Testing ten moments of four fermion modes

The c are fermion operators, and n = c†c. Does any state have these means?
  (a) ⟨n₁n₂⟩ = 0.4, ⟨n₁n₄⟩ = 0.1, ⟨n₂n₄⟩ = 0.1, ⟨n₃n₄⟩ = 0.4, ⟨n₁c†₂c₄⟩ = −0.1, ⟨n₂c†₁c₄⟩ = 0.2, ⟨n₄c†₁c₂⟩ = 0, ⟨n₄c†₁c₃⟩ = 0, ⟨n₄c†₂c₃⟩ = 0.2, ⟨c†₁c†₂c₄c₃⟩ = −0.4
  (b) ⟨n₁n₂⟩ = 0.04, ⟨n₁n₄⟩ = 0.64, ⟨n₂n₄⟩ = 0.16, ⟨n₃n₄⟩ = 0.1, ⟨n₁c†₂c₄⟩ = 0.16, ⟨n₂c†₁c₄⟩ = 0.08, ⟨n₄c†₁c₂⟩ = −0.32, ⟨n₄c†₁c₃⟩ = −0.1, ⟨n₄c†₂c₃⟩ = 0, ⟨c†₁c†₂c₄c₃⟩ = 0
  (c) ⟨n₁n₂⟩ = 0.4, ⟨n₁n₄⟩ = 0.4, ⟨n₂n₄⟩ = 0.1, ⟨n₃n₄⟩ = 0.2, ⟨n₁c†₂c₄⟩ = 0.3, ⟨n₂c†₁c₄⟩ = 0.2, ⟨n₄c†₁c₂⟩ = −0.2, ⟨n₄c†₁c₃⟩ = 0, ⟨n₄c†₂c₃⟩ = 0, ⟨c†₁c†₂c₄c₃⟩ = −0.2
  (d) ⟨n₁n₂⟩ = 0.05, ⟨n₁n₄⟩ = 0.05, ⟨n₂n₄⟩ = 0.05, ⟨n₃n₄⟩ = 0.05, ⟨n₁c†₂c₄⟩ = −0.05, ⟨n₂c†₁c₄⟩ = −0.05, ⟨n₄c†₁c₂⟩ = −0.05, ⟨n₄c†₁c₃⟩ = −0.05, ⟨n₄c†₂c₃⟩ = 0.05, ⟨c†₁c†₂c₄c₃⟩ = 0.05

(a) For A = x₁·c₂c₁ + x₂·c₄c₁ + x₃·c₄c₂ + x₄·c₄c₃ with real x, every state has ⟨A†A⟩ = xᵀMx ≥ 0 (the D condition). Here Mᵢⱼ is the real part of ⟨Oᵢ†Oⱼ⟩, for the operators O in A. The given means are real, so the adjoint of each operator has the same mean:
  M₁₁ = ⟨n₁n₂⟩; M₁₂ = ⟨n₁c†₂c₄⟩; M₁₃ = −⟨n₂c†₁c₄⟩; M₁₄ = ⟨c†₁c†₂c₄c₃⟩
  M₂₂ = ⟨n₁n₄⟩; M₂₃ = ⟨n₄c†₁c₂⟩; M₂₄ = ⟨n₄c†₁c₃⟩
  M₃₃ = ⟨n₂n₄⟩; M₃₄ = ⟨n₄c†₂c₃⟩
  M₄₄ = ⟨n₃n₄⟩
With the given numbers, M = [[0.4, −0.1, −0.2, −0.4], [−0.1, 0.1, 0, 0], [−0.2, 0, 0.1, 0.2], [−0.4, 0, 0.2, 0.4]]. No principal 2 × 2 minor is negative. Completing squares,
  10xᵀMx = (−x₁ + x₂)² + (−2x₁ + x₃ + 2x₄)² − x₁².

The squared forms are independent, so a negative coefficient makes xᵀMx negative for some x, and no state has these means. For example, A = c₂c₁ + c₄c₁ + c₄c₃ demands ⟨n₁n₂⟩ + ⟨n₁n₄⟩ + ⟨n₃n₄⟩ + 2⟨n₁c†₂c₄⟩ + 2⟨n₄c†₁c₃⟩ + 2⟨c†₁c†₂c₄c₃⟩ ≥ 0, but 0.4 + 0.1 + 0.4 + 2·(−0.1) + 2·(−0.4) = −0.1.

(b) With the given numbers, M = [[0.04, 0.16, −0.08, 0], [0.16, 0.64, −0.32, −0.1], [−0.08, −0.32, 0.16, 0], [0, −0.1, 0, 0.1]]. Completing squares,
  50xᵀMx = 5(−x₂ + x₄)² + 2(x₁ + 4x₂ − 2x₃)² − 5x₂².

No state has these means: A = c₂c₁ − c₄c₁ − c₄c₂ − c₄c₃ demands ⟨n₁n₂⟩ + ⟨n₁n₄⟩ + ⟨n₂n₄⟩ + ⟨n₃n₄⟩ − 2⟨n₁c†₂c₄⟩ + 2⟨n₂c†₁c₄⟩ + 2⟨n₄c†₁c₂⟩ + 2⟨n₄c†₁c₃⟩ + 2⟨n₄c†₂c₃⟩ − 2⟨c†₁c†₂c₄c₃⟩ ≥ 0, but 0.04 + 0.64 + 0.16 + 0.1 − 2·0.16 + 2·0.08 + 2·(−0.32) + 2·(−0.1) = −0.06.

(c) With the given numbers, M = [[0.4, 0.3, −0.2, −0.2], [0.3, 0.4, −0.2, 0], [−0.2, −0.2, 0.1, 0], [−0.2, 0, 0, 0.2]]. Completing squares,
  10xᵀMx = 2(−x₁ + x₄)² + (−2x₁ − 2x₂ + x₃)² − (1/2)(2x₁ + x₂)² + (1/2)x₂².

No state has these means: A = c₂c₁ + c₄c₂ + c₄c₃ demands ⟨n₁n₂⟩ + ⟨n₂n₄⟩ + ⟨n₃n₄⟩ − 2⟨n₂c†₁c₄⟩ + 2⟨n₄c†₂c₃⟩ + 2⟨c†₁c†₂c₄c₃⟩ ≥ 0, but 0.4 + 0.1 + 0.2 − 2·0.2 + 2·(−0.2) = −0.1.

(d) With the given numbers, M = [[0.05, −0.05, 0.05, 0.05], [−0.05, 0.05, −0.05, −0.05], [0.05, −0.05, 0.05, 0.05], [0.05, −0.05, 0.05, 0.05]]. Completing squares,
  20xᵀMx = (x₁ − x₂ + x₃ + x₄)².

No square has a negative coefficient, which proves nothing by itself. But the means are those of |1100⟩ − |1001⟩ + 4|0110⟩ + |0101⟩ + |0011⟩ (created in the order of the modes), of squared norm 20.